Moment bounds for ions of spin 1/2 and 1 joined by a ligand at 90°

The cluster has five orbitals and seven electrons, with model parameters in eV:
- ion A: orbital d₁ at ε = −2; U = 4
- ligand L: orbitals x and y at ε = −6; U = 4, J = 1.2
- ion B: orbitals d₁ and d₂ at ε = −4.4; U = 4, J = 0.8
Each atom has Σ εᵢnᵢ + U Σ nᵢ↑nᵢ↓, plus Kanamori's (U − 5J/2)nᵢnⱼ − 2J Sᵢ·Sⱼ + J(c†ᵢ↑c†ᵢ↓cⱼ↓cⱼ↑ + h.c.) for each pair of its orbitals. The hopping −t Σσ (c†ᵢσ cⱼσ + h.c.) has t = 0.57 for A(d₁)–L(x), A(d₁)–L(y) and B(d₁)–L(y); t = −0.57 for B(d₁)–L(x).

E(S) is this finite model's lowest energy with total spin S, measured from −21.2 eV, the rounded minimum without hopping. Do high-degree operators on single atoms or bilinears between atoms give the better lower bound?

Bounds are rounded outwards (lower ones down, upper ones up). Gaps and percentages come from the printed numbers, and those marked ≤ are rounded up.

Writing n(s) for n electrons with spin s, the interacting atoms have these lowest energies at and near their fillings:
- A: 0(0) at 0; 1(1/2) at −2; 2(0) at 0
- L: 2(0) at −9.2; 2(1) at −11.6; 3(1/2) at −12; 4(0) at −12
- B: 1(1/2) at −4.4; 2(0) at −5.6; 2(1) at −7.2; 3(1/2) at −5.2

Without hopping, a lowest state has 1(1/2) on A, 4(0) on L and 2(1) on B, at −2 − 12 − 7.2. With it, numerical eigenvectors give E(1/2) ≤ −0.55221 and E(3/2) ≤ −0.56440. For certified lower bounds we minimize ⟨H⟩ over symmetric moments that make ⟨X†Y⟩ positive semidefinite for X and Y in one list for the whole cluster, in a state annihilated by Σnᵢ − 7, by the total Sᶻ − S and S⁺, and by operators that lead to an impossible sector. The list always has 1, c, c† and the bilinears within each atom.

One route adds the bilinears between atoms, which gives the D, Q and G conditions. The other makes each interacting atom's density matrix positive, and adds the spin-½ parts of its cubic operators c†cc and quintic ones c†c†ccc, with adjoints, in which just one orbital, a hopping one, appears an odd number of times. For example, with L's orbitals numbered in order, the commutator of c₁↑ with that atom's energy is −6c₁↑ + 4n₁↓c₁↑ + 0.4n₂↑c₁↑ + 1.6n₂↓c₁↑ − 1.2S⁻₂c₁↓ + 1.2c†₁↓c₂↓c₂↑. Spin dressing adds Sᶻc↑ + S⁻c↓, with an ion's spin and another atom's hopping electron.

constraints | moments for each S | seconds | E(1/2) ≥ | E(3/2) ≥ | gap/|E(1/2)|
atomic density matrices | 127, 127 | 0.2 | −0.6499 | −0.5689 | 18%
those + cubic | 277, 277 | 0.7 | −0.6092 | −0.56441 | 10%
those + cubic + quintic | 549, 549 | 3.0 | −0.6044 | −0.56441 | 9.5%
DQG | 273, 273 | 0.7 | −0.55222 | −0.56441 | ≤0.01%
DQG + atomic density matrices | 285, 285 | 0.8 | −0.55222 | −0.56441 | ≤0.01%
both routes | 645, 645 | 7.0 | −0.55222 | −0.56441 | ≤0.01%
both + spin dressing | 847, 847 | 15 | −0.55222 | −0.56441 | ≤0.01%

For the doublet, which hopping takes down to −0.552 eV, DQG ends within 0.01 meV, while the atomic route leaves 52.19 meV. The trial states put the doublet 12.19 meV above the quartet, and the table proves at least 12.18 meV. These are some uncertified optimal moments for S = 1/2, each rounded on its own, where a hop is Σσ (c†c + h.c.).

mean of | first row | with cubic | DQG | last row | trial state, symmetrized
electrons in A(d₁) | 1.000 | 1.042 | 1.100 | 1.100 | 1.100
electrons in L(x) | 1.839 | 1.867 | 1.899 | 1.899 | 1.899
electrons in L(y) | 1.836 | 1.867 | 1.899 | 1.899 | 1.899
electrons in B(d₁) | 1.000 | 1.065 | 1.101 | 1.101 | 1.101
electrons in B(d₂) | 1.325 | 1.159 | 1.000 | 1.000 | 1.000
spin squared on A | 0.750 | 0.718 | 0.675 | 0.675 | 0.675
spin squared on B | 1.594 | 1.720 | 1.874 | 1.874 | 1.874
hop A(d₁)–L(x) | 0.564 | 0.514 | 0.423 | 0.423 | 0.423
hop A(d₁)–L(y) | 0.576 | 0.514 | 0.423 | 0.423 | 0.423
hop L(x)–B(d₁) | −0.564 | −0.489 | −0.423 | −0.423 | −0.423
hop L(y)–B(d₁) | 0.576 | 0.489 | 0.423 | 0.423 | 0.423
spin product of A and B | −0.738 | −0.771 | −0.854 | −0.854 | −0.854

Scaling every hopping changes the comparison as follows, leaving out S = 3/2 (within 1 meV throughout).

S | factor | E(S) ≤ | with cubic | gap | DQG | gap
1/2 | 0.25 | −0.040079 | −0.04040 | 0.80% | −0.040080 | ≤0.01%
1/2 | 0.5 | −0.15459 | −0.1596 | 3.2% | −0.15460 | ≤0.01%
1/2 | 2 | −1.71216 | −2.058 | 20% | −1.71219 | ≤0.01%
1/2 | 4 | −5.49644 | −5.778 | 5.1% | −5.49656 | ≤0.01%